A bulk donor with Rashba coupling, in a Zeeman field

In effective atomic units, H = ½p² + 0.2(σ_xp_y − σ_yp_x) − 0.05σ_z − 1/r, with Pauli matrices σ. Enclose E, the lowest level with J_z = L_z + σ_z/2 = −1/2 and even parity in z, in the 3D continuum.

Bounds, including intermediate ones, are rounded outwards (lower ones down, upper ones up), and each ε up to which W ≥ 0 is proved is rounded down. Gaps and percentages come from the printed numbers.

Without the attraction, H₀ has the lowest band ½p² − √((0.2p_y)² + (0.2p_x)² + 0.05²). At its minimum the spin lies along the field, and the energy is E₀ = −0.05.

Absorbing the coupling into a matrix gauge field costs at most (0.04 + 0.04)/2, so the diamagnetic inequality gives E ≥ −0.5 − 0.04 − 0.05 = −0.59. Giving 0.415p² to the attraction puts its lowest level in this sector, n = 1, at −0.5/0.83. Then the band of H₀ − 0.415p² starts at −0.2²/0.34 − 0.17·0.05²/0.08 ≥ −0.1230. Together, E ≥ −0.7255. From above, the trial function e^(−λr) with nℓ, m, spin = 1s, 0, ↓ has ⟨H⟩ = 0.5λ² − λ + 0.05, and λ = 1 gives E ≤ −0.45.

To prove E ≥ ε, show that H − ε has no negative eigenvalue. For a share t of the kinetic energy, write H − ε = [t(p² + λ²)/2 − 1/r] + W. The bracket is diagonal in the Sturmians, which are Coulomb functions with the common exponent λ and ⟨1/r⟩ = 1. Its entries are tλn − 1, with n = radial nodes + ℓ + 1, so only the first few are negative. If W ≥ 0, then W ≥ WP(PWP)⁻¹PW for any projector P (Aronszajn), and with P on a few Sturmians that leaves a finite matrix. For one function φ, with w = ⟨s, Wφ⟩ on each Sturmian s, the determinant changes sign, so that one negative eigenvalue is lifted, if ⟨φ, Wφ⟩ + Σw²/(tλn − 1) < 0. Sturmians left out of a table have w = 0.

Take t = 0.71, λ = 1.1 and ε = −0.509. Then the band of H₀ − 0.355p² starts at −0.2²/0.58 − 0.29·0.05²/0.08 ≥ −0.07803. That is at least ε + tλ²/2 = −0.07945, so W ≥ 0. For the single Sturmian φ with nℓ, m, spin = 1s, 0, ↓,
  Wφ = [0.319/r − 0.096 + 0.2(σ_xp_y − σ_yp_x) − 0.05σ_z]φ.
The table has each operator's element between s and φ at λ = 1. By scaling, w is their sum with the weights −0.096/1.1 ≈ −0.087273, 0.2 and −0.05/1.1 ≈ −0.045455, plus 0.319 for s = φ.
s (nℓ, m, spin) | overlap | σ_xp_y − σ_yp_x | σ_z | w | tλn − 1 | w²/(tλn − 1)
1s, 0, ↓ | 1 | 0 | −1 | 0.2772 | −0.219 | −0.3509
2s, 0, ↓ | −√2/2 | 0 | √2/2 | 0.02957 | 0.562 | 0.0016
2p, −1, ↑ | 0 | −1 | 0 | −0.2000 | 0.562 | 0.07117
The last column and ⟨φ, Wφ⟩ = 0.2772 add up to −9.3e-4 < 0. That lifts the bracket's only negative entry, so E ≥ −0.509.

A mixture φ = Σ c·s does better, at t = 0.86, λ = 0.9 and ε = −0.498. Then the band of H₀ − 0.43p² starts at −0.2²/0.28 − 0.14·0.05²/0.08 ≥ −0.14724. That covers ε + tλ²/2 = −0.1497. With ⟨X⟩ for ⟨s, Xφ⟩ at λ = 0.9,
  w = ⟨s, Wφ⟩ = 0.126·n·c + 0.093⟨1⟩ + 0.2⟨σ_xp_y − σ_yp_x⟩ − 0.05⟨σ_z⟩.
s (nℓ, m, spin) | c | ⟨1⟩ | ⟨σ_xp_y − σ_yp_x⟩ | ⟨σ_z⟩ | w | tλn − 1 | w²/(tλn − 1)
1s, 0, ↓ | 10 | 10.325 | −2.0000 | −10.325 | 2.3365 | −0.226 | −24.156
2s, 0, ↓ | 1 | −5.6345 | 0 | 5.6345 | −0.55373 | 0.548 | 0.55952
2p, −1, ↑ | 2 | 4.4444 | −10.000 | 4.4444 | −1.3049 | 0.548 | 3.1072
3s, 0, ↓ | 0 | −1.36083 | 1.15470 | 1.36083 | 0.036341 | 1.322 | 9.99e-4
3p, −1, ↑ | 0 | −2.2222 | −1.4142 | −2.2222 | −0.37839 | 1.322 | 0.108
3d, 0, ↓ | 0 | 0 | −1.6330 | 0 | −0.32660 | 1.322 | 0.0807
Here Σ cw = 20.20 and the last column sums to −20.30. Their total is negative, so E ≥ −0.498.

Now P takes all Sturmians with n ≤ N. The upper bound is Rayleigh–Ritz's in the same shells, with its own λ, and both are checked in interval arithmetic.
N | functions | λ | t | lower | upper | gap/binding | seconds, given λ
1 | 1 | 1 | 0.798 | −0.5048 | −0.450 | 0.12 | 0.01
2 | 3 | 1 | 0.79 | −0.49698 | −0.49582 | 0.0026 | 0.009
3 | 6 | 1 | 0.789 | −0.4967216 | −0.496694 | 6.2e-5 | 0.01
5 | 15 | 1 | 0.78 | −0.4967186788 | −0.4967186719 | 1.5e-8 | 0.009
The binding energy obeys 0.4467186719 ≤ E₀ − E ≤ 0.4467186788, and relative gaps use its lower end. The earlier lower bounds fall short of the best upper one by 21% (diamagnetic inequality), 51% (shared kinetic energy), 2.7% (one-function projection) and 0.29% (mixture).

Perturbation theory from −1/2 adds 0.05 at first order, and −0.04 (ℓ = 1) at second order. Its total, −0.49000, is above the best upper bound by 1.5% of the binding energy.

At N = 3 and λ = 1, a small t leaves more Sturmians with tλn < 1, and a large t makes W ≥ 0 fail sooner:
t | 1/(tλ) | W ≥ 0 is proved up to ε = | lower
0.08 | 12.5 | −0.0900 | none found
0.2 | 5.00 | −0.1500 | none found
0.4 | 2.50 | −0.2521 | −0.496801
0.789 | 1.27 | −0.4959 | −0.4967216
0.89 | 1.12 | −0.6303 | −0.631

The best Ritz function's moments (uncertified), with the first trial's in brackets, are ⟨1/r⟩ ≈ 0.986 (1.00), ⟨r⟩ ≈ 1.53 (1.50), ⟨σ_xp_y − σ_yp_x⟩ ≈ −0.438 (0) and ⟨σ_z⟩ ≈ −0.802 (−1.00). The weights of ℓ = 0, 1 and 2 are 0.9002, 0.0989 and 9.0e-4.

Other levels, bounded the same way:
sector | level | lower | upper | level − E ≥ | ≤
J_z = 1/2, even in z | 1 | −0.58292 | −0.58290 | −0.08621 | −0.08618
J_z = 3/2, even in z | 1 | −0.21153 | −0.21152 | 0.28518 | 0.28520
J_z = −3/2, even in z | 1 | −0.17217 | −0.17216 | 0.32454 | 0.32456

The sector's lowest level of H + gσ_z is concave in g, and its slope is the mean ⟨σ_z⟩. So the chords between lower bounds at ±g and E ≤ −0.4967186719 enclose that mean.
g | lower at g | lower at −g | mean ≥ | ≤
0.01 | −0.5048222452 | −0.4887848553 | −0.811 | −0.793
0.002 | −0.4983264763 | −0.4951176607 | −0.8040 | −0.8005
0.0002 | −0.4968791560 | −0.4965582692 | −0.80243 | −0.80201